A four-state model of the number of promoted electrons in difluorocarbene, bounded by hand

Difluorocarbene, CF₂, lies in the yz plane, with z pointing from C along the bisector of its two equal bonds. It has C–F = 1.30 Å and ∠FCF = 105°. Take the Coulomb Hamiltonian Ĥ of 18 electrons (6 more are frozen) in 11 orbitals: 3a₁² 2b₂² 4a₁² 3b₂² 5a₁² 1b₁² 1a₂² 4b₂² 6a₁² of Hartree–Fock (RHF) in cc-pVDZ, and the lowest 2 of the 3 virtual combinations closest to the STO-3G space. A is the number of promoted electrons, the total occupation of the orbitals that RHF leaves empty.

Keep only the RHF determinant Φ and the normalized parts 6a₁² → 2b₁² of ĤΦ, 6a₁² → 5b₂² of ĤΦ and 3b₂ 1b₁ → 2b₁ 5b₂ of ĤΦ. In that order, rounding defines a finite model. With rows separated by semicolons, the energy above Φ's, in 0.01 Eh, is
H = [0, 6, 8, 12; 6, 46, 3, 0; 8, 3, 119, 0; 12, 0, 0, 183],
and A = 0.1B, with
B = [0, 0, 0, 0; 0, 20, 0, 0; 0, 0, 20, 0; 0, 0, 0, 20].
Enclose ⟨B⟩ in the lowest eigenvector ψ of H, whose eigenvalue is E₀. Bounds are rounded outwards.

The bounds on s² and 2sΔ, and the second proof's energy U, are rounded up before they are used. Widths and the percentage come from the printed numbers.

Without its first row and column, H has Gershgorin discs that start at 46 − 3 = 43, 119 − 3 = 116 and 183. By interlacing, its second eigenvalue is at least β = 43. The discs of B give 0 ≤ B ≤ 20. A trial vector with mean energy U and variance σ² is within an angle of ψ whose sine s obeys s² ≤ σ²/(σ² + (β − U)²). If B has mean b and variance Δ² in it, splitting ψ along and across it gives b − 2sΔ − s²(b − 0) ≤ ⟨B⟩ ≤ b + 2sΔ + s²(20 − b).

Φ itself has U = b = 0, σ² = 6² + 8² + 12² = 244 and Δ² = 0. So s² ≤ 244/(244 + 43²) ≈ 0.117, 2sΔ ≤ 0, and ⟨B⟩ lies in [0.0, 2.4].

First-order perturbation theory gives (1, −6/46, −8/119, −12/183), and 20 times that rounds to v = (20, −3, −1, −1). Then v·v = 411, Hv = (−38, −21, 32, 57) and Bv = (0, −60, −20, −20), so U = −786/411 ≈ −1.9124, σ² = 6158/411 − U² ≈ 11.326, b = 220/411 ≈ 0.535 and Δ² = 4400/411 − b² ≈ 10.42. So s² ≤ 11.326/(11.326 + 44.912²) ≈ 0.00559, 2sΔ ≤ 0.483, and ⟨B⟩ lies in [0.0, 1.2].

Correcting each entry but the first by its residual over H_ii − U gives (20, −3 + 26.7/47.9, −1 − 30.1/120.9, −1 − 55.1/184.9), and 5 times that rounds to v = (100, −12, −6, −6). Then v·v = 10216, Hv = (−192, 30, 50, 102) and Bv = (0, −240, −120, −120), so U = −20472/10216 ≈ −2.003915, σ² = 50668/10216 − U² ≈ 0.94399, b = 4320/10216 ≈ 0.423 and Δ² = 86400/10216 − b² ≈ 8.279. So s² ≤ 0.94399/(0.94399 + 45.004²) ≈ 0.000466, 2sΔ ≤ 0.125, and ⟨B⟩ lies in [0.29, 0.56].

A second proof needs no gap. If H + λB − L is positive, its mean in ψ gives λ⟨B⟩ ≥ L − E₀ ≥ L − U, with U = −2.0039 from the last v. Each L is just under the lowest eigenvalue of H + λB, found numerically, at the best of 12 round λ of each sign. For λ = 0.2 and L = −1.9251 that matrix is [1.9251, 6, 8, 12; 6, 51.9251, 3, 0; 8, 3, 124.9251, 0; 12, 0, 0, 188.9251]. Eliminating from the last row up, exactly but shown rounded, leaves [1.16289, 6, 8; 6, 51.9251, 3; 8, 3, 124.9251], then [0.65059, 5.80788; 5.80788, 51.85306], and finally 0.65059 − 5.80788²/51.85306 ≈ 6×10⁻⁵. All pivots are positive, so ⟨B⟩ ≥ (−1.9251 + 2.0039)/0.2 = 0.394.

For λ = −0.2 and L = −2.1045 that matrix is [2.1045, 6, 8, 12; 6, 44.1045, 3, 0; 8, 3, 117.1045, 0; 12, 0, 0, 181.1045]. Eliminating from the last row up, exactly but shown rounded, leaves [1.30938, 6, 8; 6, 44.1045, 3; 8, 3, 117.1045], then [0.76286, 5.79505; 5.79505, 44.02765], and finally 0.76286 − 5.79505²/44.02765 ≈ 0.0001. All pivots are positive, so ⟨B⟩ ≤ (−2.1045 + 2.0039)/(−0.2) = 0.503.

The second proof's interval is 2.5 times narrower than the first proof's best. Together they put ⟨B⟩ in [0.394, 0.503], and this model's ⟨A⟩ in [0.0394, 0.0503]. Diagonalization (uncertified) gives E₀ = −2.0094, a second eigenvalue of 46.5 against β = 43, and ⟨B⟩ = 0.447, of whose size the width is 24%. With all ¹A₁ states of these orbitals, ⟨A⟩ would be 0.07; the bounds cover neither the truncation nor the rounding.